Is there a gap in a weighted Fredkin chain?

Each site of an infinite chain has the states |u⟩, |d⟩, and H = Σhᵢ, where hᵢ acts on 3 consecutive sites as P₁ + 2P₂ + P₃, with orthogonal projectors on
P₁: |udu⟩ − 4|uud⟩
P₂: 2|dud⟩ − 3|udd⟩
P₃: the span of |duu⟩, |ddu⟩
Bound Δ, the infimum of the positive spectrum over all finite defects and domain walls between zero-energy states.

All bounds are rounded outwards (lower ones down, upper ones up). The percentage width comes from the printed bounds, as does the percentage after “at least”, which is rounded down.

The moves conserve the count N(d). Up to period 3, the repeating patterns on which no term acts are u and d.

Upper bounds. H maps a finite defect in such patterns only to other shapes and positions of it, and any positive level among these is at least Δ (z is the Bloch phase per step, tried at ±1). A search of hundreds of defects for low levels gave these examples:
- …uuu d uuu… only hops, in steps of 1. On it 17H = 34 − 4z − 4z⁻¹. At z = 1 this is 26/17.
- …ddd u ddd… only hops, in steps of 1. On it 13H = 39 − 12z − 12z⁻¹. At z = 1 this is 15/13.

On 4 sites, h₁+h₂ splits the strings on which it acts into connected classes:
uuud uudu uduu: [[16,−4,0], [−4,17,−4], [0,−4,18]]/17, characteristic polynomial (x − 1)(289x² − 578x + 256), eigenvalues (17 − √33)/17, 1, (17 + √33)/17
uudd udud: [[514,−256], [−256,149]]/221, characteristic polynomial 221x² − 663x + 50, eigenvalues 0.0774, 2.92
uddu duud dudu: [[527,0,−204], [0,429,−52], [−204,−52,149]]/221, characteristic polynomial 221x³ − 1105x² + 1467x − 295, eigenvalues 0.244, 1.96, 2.80
uddd dudd ddud: [[18,−12,0], [−12,26,−12], [0,−12,21]]/13, characteristic polynomial 169x³ − 845x² + 1104x − 324, eigenvalues 0.414, 1.50, 3.08
duuu (and 1 more with this spectrum): 1
dduu: 2

On 5 sites, h₁+h₂+h₃ has these classes:
uuuud uuudu uuduu uduuu: [[16,−4,0,0], [−4,17,−4,0], [0,−4,34,−4], [0,0,−4,18]]/17, characteristic polynomial (x − 1)(289x³ − 1156x² + 1396x − 512), eigenvalues 0.711, 1, 1.18, 2.11
uuudd uudud uuddu uduud ududu: [[514,−256,0,0,0], [−256,357,0,−52,0], [0,0,735,0,−256], [0,−52,0,442,−52], [0,0,−256,−52,162]]/221, eigenvalues 0.262, 0.733, 2.03, 3.20, …
uuddd ududd uddud duudd dudud: [[514,−256,0,0,0], [−256,455,−204,0,0], [0,−204,663,0,−204], [0,0,0,735,−256], [0,0,−204,−256,285]]/221, eigenvalues 0.362, 0.944, 2.80, 3.69, …
udduu duuud duudu duduu: [[748,0,0,−204], [0,429,−52,0], [0,−52,442,−52], [−204,0,−52,370]]/221, eigenvalues 1.21, 1.77, 2.23, 3.79
udddu duddu dduud ddudu: [[527,−204,0,0], [−204,663,0,−204], [0,0,650,−52], [0,−204,−52,370]]/221, eigenvalues 1.02, 2.08, 2.97, 3.94
udddd duddd ddudd dddud: [[18,−12,0,0], [−12,26,−12,0], [0,−12,39,−12], [0,0,−12,21]]/13, characteristic polynomial 169x⁴ − 1352x³ + 3495x² − 3348x + 972, eigenvalues 0.518, 1.20, 2.37, 3.91
duuuu (and 1 more with this spectrum): 1
dduuu (and 1 more with this spectrum): 2

A short certificate, checked exactly, is M = 0.3{h₁,h₂} + 0.3{h₂,h₃} + 0.4{h₃,h₄} + 0.58{h₁,h₃} + 0.42{h₂,h₄} + {h₁,h₄} + ΣᵢΣ_P aᵢ(P) g(P) Pᵢ ≥ 0, where h = Σg(P) P:
projector | g | a₁, a₂, a₃, a₄ | g − Σa
P₁ | 1 | 0.25, 0.07, 0.15, 0.08 | 0.45
P₂ | 2 | 0.2, 0.6, 0.55, 0.2 | 0.45
P₃ | 1 | 0.01, 0.4, 0.1, 0.04 | 0.45
The anticommutators have total weight 1 at each distance up to 3, as in H², and farther terms commute and have products ≥ 0. So the translates of M add up to at most H² − 0.45H, and Δ ≥ 0.45.

Lower bounds. Let εₘ be the least nonzero level of m consecutive terms with open ends. Terms more than 2 apart commute, so their products are ≥ 0, and ‖h‖ ≤ 2. Squaring the block and adding its translates, as Knabe did, then gives Δ ≥ (mεₘ − 2² × 2)/(m − 2), which no length below makes positive. More flexibly, a semidefinite program makes Σᵢⱼhᵢhⱼ/(m − |i − j|) − γΣhᵢ/m + Y⊗1 − 1⊗Y ≥ 0 on the block, where Y acts on the excited states of m − 1 terms, within each class of strings that they connect. Over all translates Y cancels and only distant products are missing, so H² ≥ γH and Δ ≥ γ.
m | largest matrix | εₘ ≥ | in the class of | unknowns in Y | γ | seconds
3 | 5 | 0.2617 | uuudd | 24 | 0.384 | 0.03
4 | 9 | 0.4184 | uuuddd | 74 | 0.994 | 0.05
5 | 14 | 0.5520 | udddddd | 230 | 1.15384 | 0.08
6 | 28 | 0.5534 | uddddddd | – | not run | 0.02
7 | 48 | 0.5537 | udddddddd | – | not run | 0.03
8 | 90 | 0.5537 | uddddddddd | – | not run | 0.05
9 | 165 | 0.5537 | udddddddddd | – | not run | 0.1

What mattered at m = 5. Each version of that inequality is limited by a worst block state (uncertified), whose products at distance 0, 1, … add up to about the best γ, in units of its energy. With Y = 0 it has 36, 55, 8, 1, <1% of its energy on successive terms, whereas Y forces equal shares.
version | % of its energy in the leading parts of h | products by distance | γ
Y = 0 | P₂: 89, P₃: 11 | 1.886, −1.919, 0.382, ≈0, ≈0 | 0.349
no products beyond distance 2 | P₃: 58, P₂: 40, P₁: 2 | 1.406, −0.686, −0.312 | 0.408
full | P₃: 87, P₂: 13 | 1.133, −0.780, 0.800, ≈0, ≈0 | 1.15384

So 1.15384 ≤ Δ ≤ 15/13, a width of under 0.001% of the upper bound. The level ε₉ ≤ 0.5538, with 35, 52, 11, 2, <1, <1, ≈0, ≈0, ≈0% of its energy on successive terms, lies at least 52% below Δ: the ends put it inside the bulk gap.